A one-dimensional cluster ABCD with contact forces

The real line holds one particle A of mass 4, one particle B of mass 1, one particle C of mass 4 and a fixed centre D. H = Σpᵢ²/2mᵢ + Σgᵢⱼδ(xᵢ − xⱼ) over six pairs (ħ = 1), where g(AB) = 1, g(AC) = −2, g(AD) = −2, g(BC) = −1, g(BD) = −2 and g(CD) = −1. Is ABCD stable, and where is the bottom E of its spectrum?

Decimal bounds, including those on the margin of stability, are rounded outwards (lower ones down, upper ones up). Percentages come from the printed bounds.

A pair of reduced mass μ has the cusp exp(−κ|x|), with κ = −μg: κ(AB) = −1 × 4/5 = −4/5, κ(AC) = 2 × 2 = 4, κ(AD) = 2 × 4 = 8, κ(BC) = 1 × 4/5 = 4/5, κ(BD) = 2 × 1 = 2 and κ(CD) = 1 × 4 = 4. So AC is bound at −½ × 4 × 2 = −4, AD is bound at −½ × 8 × 2 = −8, BC is bound at −½ × 4/5 × 1 = −2/5, BD is bound at −½ × 2 × 2 = −2 and CD is bound at −½ × 4 × 1 = −2.

Share each particle's kinetic energy equally among its attractive pairs (two for A, two for B, three for C), which then have reduced masses μ(AC) = 24/5, μ(AD) = 8, μ(BC) = 12/7, μ(BD) = 2 and μ(CD) = 12. Dropping the AB repulsion leaves E ≥ −Σμg²/2 = −1276/35 ≥ −36.4572.

Barta: E is at least the least Hψ/ψ of any positive ψ. The product ψ of the six cusps cancels every δ, and decays in each gap at the rate a = Σκ of the pairs spanning it. With vᵢ = −∂ᵢ ln ψ/mᵢ, the twelve orderings up to reflection have
ordering | a | v | Hψ/ψ = −Σ½mv² | probability, rounded to sum to 1
ABCD | 56/5, 74/5, 14 | −14/5, −18/5, 1/5, 0 | −556/25 | 0.0155
ABDC | 56/5, 74/5, 44/5 | −14/5, −18/5, 0, 11/5 | −796/25 | 0.0247
ACBD | 56/5, 12, 14 | −14/5, −1/5, −2, 0 | −444/25 | 0.0191
ACDB | 56/5, 12, 2 | −14/5, −1/5, 0, 2 | −444/25 | 0.1341
ADBC | 56/5, 46/5, 44/5 | −14/5, 0, 2/5, 11/5 | −636/25 | 0.0397
ADCB | 56/5, 46/5, 2 | −14/5, 0, 9/5, 2 | −604/25 | 0.1749
BACD | 2, 74/5, 14 | −2, −16/5, 1/5, 0 | −564/25 | 0.0870
BADC | 2, 74/5, 44/5 | −2, −16/5, 0, 11/5 | −804/25 | 0.1383
BCAD | 2, 46/5, 14 | −2, −9/5, −6/5, 0 | −284/25 | 0.1399
BDAC | 2, 12, 44/5 | −2, 0, 4/5, 11/5 | −324/25 | 0.1706
CABD | 44/5, 12, 14 | −11/5, −4/5, −2, 0 | −324/25 | 0.0244
CBAD | 44/5, 46/5, 14 | −11/5, −2/5, −6/5, 0 | −316/25 | 0.0318
The least value, in BADC, proves E ≥ −804/25 = −32.1600. The probabilities go as 1/Πa, and averaging with their unrounded values gives E ≤ −20.0171.

The v need not be a gradient. Squaring ∂ᵢ + mᵢvᵢ proves E ≥ −max Σ½mv² whenever the separation speeds of two neighbours, before and after their exchange, add up to at least −2g: −2 for AB, 4 for AC, 4 for AD, 2 for BC, 4 for BD and 2 for CD. The centre D keeps v = 0. The optimum rounds to this, with v reversed and negated in mirror images.
ordering | v | Σ½mv²
ABCD | −2.7, −3.5, −0.3, 0 | 20.885
ABDC | −2.2, −3.27, 0, 1.7 | 20.80645
ACBD | −3, −0.73, −1.93, 0 | 20.92825
ACDB | −3.04, −0.31, 0, 2.07 | 20.81785
ADBC | −2.28, 0, 0.73, 2.26 | 20.87845
ADCB | −2.53, 0, 1.69, 2.16 | 20.8468
BACD | −1.88, −3.08, −0.22, 0 | 20.8368
BADC | −1.64, −2.57, 0, 1.78 | 20.8914
BCAD | −2.42, −2.61, −1.47, 0 | 20.8742
BDAC | −2.06, 0, 1.43, 2.7 | 20.7916
CABD | −2.86, −1.13, −1.94, 0 | 20.7948
CBAD | −2.72, −0.53, −1.72, 0 | 20.85405
In BADC, for instance, BA has −0.93 − 1.07 = −2 with ABDC, AD has 2.57 + 1.43 = 4 with BDAC and DC has 1.78 + 0.22 = 2 with BACD. Hence E ≥ −20.92825.

For an upper bound, let the rate in a gap depend freely on the two groups that it separates: a = 10.8 for A–BCD, 2 for B–ACD, 8.9 for C–ABD, 15.4 for D–ABC, 13.7 for AB–CD, 13.5 for AC–BD and 9.8 for AD–BC.
ordering | probability, rounded to sum to 1 | v | Σ½mv² | contacts Σga
ABCD | 0.0168 | −2.7, −2.9, −0.425, 0 | 19.15 | 10.8 − 13.7 − 15.4 = −18.3
ABDC | 0.0291 | −2.7, −2.9, 0, 2.225 | 28.69 | 10.8 − 27.4 − 8.9 = −25.5
ACBD | 0.0171 | −2.7, −0.675, −1.9, 0 | 17.30 | −21.6 − 13.5 − 30.8 = −65.9
ACDB | 0.1315 | −2.7, −0.675, 0, 2 | 17.49 | −21.6 − 13.5 − 4 = −39.1
ADBC | 0.0407 | −2.7, 0, 0.9, 2.225 | 24.89 | −21.6 − 19.6 − 8.9 = −50.1
ADCB | 0.1811 | −2.7, 0, 1.95, 2 | 24.19 | −21.6 − 9.8 − 2 = −33.4
BACD | 0.0908 | −2, −2.925, −0.425, 0 | 19.47 | 2 − 27.4 − 15.4 = −40.8
BADC | 0.1572 | −2, −2.925, 0, 2.225 | 29.01 | 2 − 27.4 − 8.9 = −34.3
BCAD | 0.1270 | −2, −1.95, −1.4, 0 | 13.53 | −2 − 19.6 − 30.8 = −52.4
BDAC | 0.1595 | −2, 0, 1.15, 2.225 | 14.55 | −4 − 27 − 17.8 = −48.8
CABD | 0.0207 | −2.225, −1.15, −1.9, 0 | 14.35 | −17.8 + 13.5 − 30.8 = −35.1
CBAD | 0.0285 | −2.225, −0.9, −1.4, 0 | 14.23 | −8.9 + 9.8 − 30.8 = −29.9
The unrounded entries give E ≤ −20.3040, and sums of 3, 8 and 24 such functions give −20.3575, −20.4817 and −20.5337 (1.3 s).

Against E ≤ −20.5337, relative gaps are 78% for shared kinetic energy, 57% for Barta and 1.5% for the unrounded v, whose bound is −20.8472 (30 ms). Dropping the AB repulsion lowers that to −22.669. Uncertified, the optimum's multipliers (and the trial state) give probability 0.189 (0.183) to ADCB, 0.196 (0.173) to BADC and 0.141 (0.154) to BDAC, the trial state's three likeliest orderings, while ⟨δ⟩ is 1.51 (1.55) for AB, 6.06 (5.86) for AC, 9.34 (9.17) for AD, 1.77 (1.74) for BC, 1.99 (1.99) for BD and 6.67 (6.80) for CD.

The same bound on the fragments gives thresholds of at least −18.7793 for B + ACD, at least −8.7351 for C + ABD, −42/5 for AD + BC, −6 for AC + BD, at least −5.6538 for A + BCD, at least −4.0257 for D + ABC and −2 for AB + CD. So ABCD is stable, by at least 1.7544, or about 8.5% of |E|.